Which solvable potential comes closest to a sum of two powers?

In the continuum in three dimensions, H = −∇² + V(r) (ħ = 1, mass ½), with V(r) = r^(1/3) − 4/r. With n radial nodes, bound the levels (n = 0, ℓ = 1), (n = 0, ℓ = 2), (n = 1, ℓ = 1) and (n = 2, ℓ = 0) by pointwise comparison with solvable potentials. Errors, in brackets, are relative to the kinetic energy.

Bounds are rounded outwards (lower ones down, upper ones up). Errors and the gap come from the printed numbers.

Let U be V plus the centrifugal term. If U − W ≥ c everywhere, min–max puts each level above c plus W's level, and U − W ≤ c puts it below. Each c is proved in interval arithmetic, for rounded parameters. Only some of the forms tried are listed. On each side the last is the best, leaving aside any that barely improves on a simpler one. Errors are measured from the middle of the node count's interval.

For n = 0, ℓ = 1, U = r^(1/3) − 4/r + 2/r², and a validated node count gives 0.28567 < E < 0.28568, with a kinetic energy near 1.38.
- The Coulomb form, W = s(s − 1)/r² − b/r, has the level −b²/(2n + 2s)². With s = 2 and b = 4.68: W = 2/r² − 4.68/r and U − W ≥ 1.5934, tightest at r ≈ 1.7. Adding −(4.68/4)² ≈ −1.3689 gives E ≥ 0.224 (4.5%).
- From below, the search found no gain from moving s away from 2 in the Coulomb form.
- The oscillator form, W = s(s − 1)/r² + b²r², has the level b(4n + 2s + 1). With s = 2 and b = 0.411: W = 2/r² + 0.168921r² and U − W ≤ −1.298, tightest at r ≈ 2.5. Adding 0.411·5 ≈ 2.055 gives E ≤ 0.76 (34%).
- The trigonometric Rosen–Morse form, W = s(s − 1)α²/sin²(αr) − bα cot(αr), has the level −b²/(2n + 2s)² + α²(n + s)² inside a wall at π/α. With α = 0.26, s = 2.04 and b = 4.49: W = 0.14342016/sin²(0.26r) − 1.1674 cot(0.26r) and U − W ≤ 1.22181, tightest at r ≈ 0.77 and 2.8. Adding 0.5304² − (4.49/4.08)² ≈ −0.92975 gives E ≤ 0.2921 (0.47%).
- From above, the search found no gain from moving s away from 2 in the oscillator form.
The gap is 4.9%. This is how far the two best curves lie from U:
r | 0.67 | 1.2 | 2 | 3 | 4.3
probability inside r | 2% | 15% | 51% | 85% | 98%
Coulomb, below | 0.297 | 0.036 | 0.007 | 0.076 | 0.191
trigonometric Rosen–Morse, above | 0.002 | 0.006 | 0.004 | 0.001 | 0.027

For n = 0, ℓ = 2, U = r^(1/3) − 4/r + 6/r², and a validated node count gives 1.15163 < E < 1.15164, with a kinetic energy near 0.876.
- Coulomb, with s = 3 and b = 5.58: W = 6/r² − 5.58/r and U − W ≥ 1.9673, tightest at r ≈ 3.2. Adding −(5.58/6)² ≈ −0.8649 gives E ≥ 1.102 (5.7%).
- The Pöschl–Teller form, W = α²s(s − 1)/sinh²(αr) − α²b(b + 1) sech²(αr), has the level −α²(b − s − 2n)² if b > s + 2n. With α = 0.27, s = 2.19 and b = 4.44: W = 0.18998469/sinh²(0.27r) − 1.76079744 sech²(0.27r) and U − W ≥ 1.501, tightest at r ≈ 2.0 and 4.4. Adding −(0.27·2.25)² ≈ −0.3691 gives E ≥ 1.131 (2.4%).
- Oscillator, with s = 3 and b = 0.219: W = 6/r² + 0.047961r² and U − W ≤ −0.1799, tightest at r ≈ 4.0. Adding 0.219·7 ≈ 1.5330 gives E ≤ 1.354 (23%).
- Trigonometric Rosen–Morse, with α = 0.18, s = 3.15 and b = 5.37: W = 0.219429/sin²(0.18r) − 0.9666 cot(0.18r) and U − W ≤ 1.56027, tightest at r ≈ 4.5. Adding 0.567² − (5.37/6.3)² ≈ −0.40506 gives E ≤ 1.1553 (0.42%).

For n = 1, ℓ = 1, U = r^(1/3) − 4/r + 2/r², and a validated node count gives 1.2367 < E < 1.2368, with a kinetic energy near 0.899.
- Coulomb, with s = 2 and b = 5.6: W = 2/r² − 5.6/r and U − W ≥ 1.9735, tightest at r ≈ 3.2. Adding −(5.6/6)² ≈ −0.8711 gives E ≥ 1.102 (15%).
- Pöschl–Teller, with α = 0.35, s = 1.26 and b = 4.48: W = 0.040131/sinh²(0.35r) − 3.007424 sech²(0.35r) and U − W ≥ 1.3245, tightest at r ≈ 0.87 and 4.7. Adding −(0.35·1.22)² ≈ −0.1823 gives E ≥ 1.142 (11%).
- Oscillator, with s = 2 and b = 0.146: W = 2/r² + 0.021316r² and U − W ≤ 0.3933, tightest at r ≈ 5.5. Adding 0.146·9 ≈ 1.3140 gives E ≤ 1.708 (52%).
- Trigonometric Rosen–Morse, with α = 0.2, s = 2.1 and b = 4.89: W = 0.0924/sin²(0.2r) − 0.978 cot(0.2r) and U − W ≤ 1.4875, tightest at r ≈ 4.9. Adding 0.62² − (4.89/6.2)² ≈ −0.2377 gives E ≤ 1.250 (1.5%).

For n = 2, ℓ = 0, U = r^(1/3) − 4/r, and a validated node count gives 1.2926 < E < 1.2927, with a kinetic energy near 0.921.
- Coulomb, with s = 1 and b = 5.58: W = −5.58/r and U − W ≥ 1.9673, tightest at r ≈ 3.2. Adding −(5.58/6)² ≈ −0.8649 gives E ≥ 1.102 (21%).
- Trigonometric Rosen–Morse, with α = 0.22, s = 1.05 and b = 4.4: W = 0.002541/sin²(0.22r) − 0.968 cot(0.22r) and U − W ≤ 1.4006, tightest at r ≈ 0.31 and 5.3. Adding 0.671² − (4.4/6.1)² ≈ −0.0700 gives E ≤ 1.331 (4.2%).

By these comparisons, the step from (n = 0, ℓ = 2) up to (n = 1, ℓ = 1) is between −0.02 and 0.12, which leaves their order open.